Delsarte–Yudin bounds for 34 particles on a circle with the double-Gaussian potential exp(−0.6r²) − 0.25 exp(−0.15r²)

N = 34 classical particles lie on the unit circle in ℝ², and r is the chord between two. The energy E sums exp(−0.6r²) − 0.25 exp(−0.15r²) over all 561 pairs, and E₀ is its minimum. Particles may coincide.

Bounds, including those on the energy's second difference in N, are rounded outwards (lower ones down, upper ones up). Gaps and the slack on the trial come from the printed bounds, and shares of the slack are rounded so that they add up.

Write exp(−0.6r²) − 0.25 exp(−0.15r²) as f(t), with t = x·y = 1 − r²/2. For a pair at the angle θ put P_k(t) = cos kθ. By the addition theorem, each structure factor S_k = 1 + (1/17) Σ_pairs P_k(t) is a sum of squares. For h = Σ c_k P_k,
E = 578 c₀ − 17 h(1) + Σ_pairs (f − h) + 17 Σ_(k≥1) c_k S_k,
so E₀ ≥ 578 c₀ − 17 h(1) if h ≤ f and c₁, c₂, … ≥ 0. Numerically f = 0.230 + 0.374 P₁ + 0.118 P₂ + 0.0235 P₃ + 0.00349 P₄ + 0.000414 P₅ + (4.11×10⁻⁵) P₆ + (3.50×10⁻⁶) P₇ + (3×10⁻⁷) P₈ + … No coefficient with 1 ≤ k ≤ 20 is below −10⁻⁵.

Linear programs find h, and interval arithmetic proves h ≤ f. The dual optimum (uncertified) gives a particle w partners at each contact point t, and its first negative S_k shows the least degree worth trying next.
degree | t (w) with w ≥ 0.01 | f(t) | lower bound | next S_k ≤ −0.002 (k ≤ 34) | seconds
1 | −0.03 (33) | 0.107 | 59.9 | S₂ = −32 | 0.04
2 | −1 (11.2), 0.469 (21.8) | −0.046, 0.316 | 107.9 | S₃ = −32 | 0.04
3 | −0.712 (16.8), 0.68 (16.2) | −0.021, 0.454 | 118.56 | S₄ = −32 | 0.06
4 | −1 (6.8), −0.318 (13.5), 0.785 (12.8) | −0.046, 0.037, 0.538 | 120.193 | S₅ = −32 | 0.04
5 | −0.868 (11.3), −0.012 (11.2), 0.845 (10.5) | −0.036, 0.112, 0.592 | 120.3918 | S₆ = −32 | 0.05
7 | −0.925 (8.5), −0.389 (8.4), 0.37 (8.4), 0.907 (7.7) | −0.041, 0.024, 0.263, 0.651 | 120.413503 | S₈ = −31 | 0.05
9 | −0.951 (6.8), −0.591 (6.8), −0.008 (6.7), 0.575 (6.7), 0.936 (6) | −0.043, −0.007, 0.114, 0.38, 0.681 | 120.4136407 | S₁₀ = −31 | 0.04

The best of 300 descents has, numerically, 34 inequivalent sites, with t from −1 to 1.000. Its S_k start 0, 0, 0, 0, 0, 9×10⁻¹¹, 3×10⁻⁹, 1.1×10⁻⁶. Its verified energy gives 120.4136407 ≤ E₀ ≤ 120.4136413. Random positions average 129.247, so the correlation energy (the amount that the upper bound saves) is 8.833. Relative to the correlation energy, the gap is 685% at degree 1, 142% at 2, 21% at 3, 2.5% at 4, 0.25% at 5, 0.0016% at 7 and under 0.0001% at 9.

A short certificate is exactly
h = 0.2303857 + 0.374325 P₁ + 0.117843 P₂ + 0.0235 P₃ + 0.003486 P₄ + 0.000414 P₅ + 0.000041 P₆ + 0.000003 P₇,
with h ≤ f proved on 11 subintervals. It has h(1) = 0.7499977 against f(1) = 0.75, so E₀ ≥ 120.412973. Its slack on the trial is 0.000668. From unrounded values, the S_k supply under 0.1% of that. The table shares out the rest, assigning the trial's pairs to the nearest local minimum of f − h.
t | P₁, P₂, P₃, P₄, P₅, P₆, P₇ | f | h | pairs | share of slack
−1 | −1, 1, −1, 1, −1, 1, −1 | −0.0464850 | −0.0464863 | 117 | 24.0%
−0.583 | −0.583, −0.32, 0.956, −0.795, −0.03, 0.829, −0.937 | −0.0058584 | −0.0058589 | 149 | 23.6%
0.325 | 0.325, −0.789, −0.838, 0.244, 0.996, 0.403, −0.734 | 0.2406864 | 0.2406853 | 146 | 33.2%
0.894 | 0.894, 0.598, 0.176, −0.284, −0.683, −0.938, −0.994 | 0.6383825 | 0.6383824 | 149 | 19.2%

The same h gives E₀ ≥ 0.11519285N² − 0.37499885N for every N.
N | lower | trial's sites × occupancy | upper
32 | 105.957515 | 32×1 | 105.958105
33 | 113.070051 | 2×2 + 29×1 | 113.070680
34 | 120.412973 | 34×1 | 120.4136413
35 | 127.986281 | 1×2 + 33×1 | 127.986991
36 | 135.789975 | 1×2 + 34×1 | 135.790726
With the best bounds for 34, this puts E₀(35) − 2E₀(34) + E₀(33) between 0.2290 and 0.2304.

Must particles come close? If all pairs have r ≥ r₀, h ≤ f is only needed there, and degree 34 gives E ≥ 120.4136412 for r₀ = 0.02, E ≥ 120.4136412 for r₀ = 0.05 and E ≥ 120.4136412 for r₀ = 0.1. The upper bound isn't exceeded, so this decides nothing.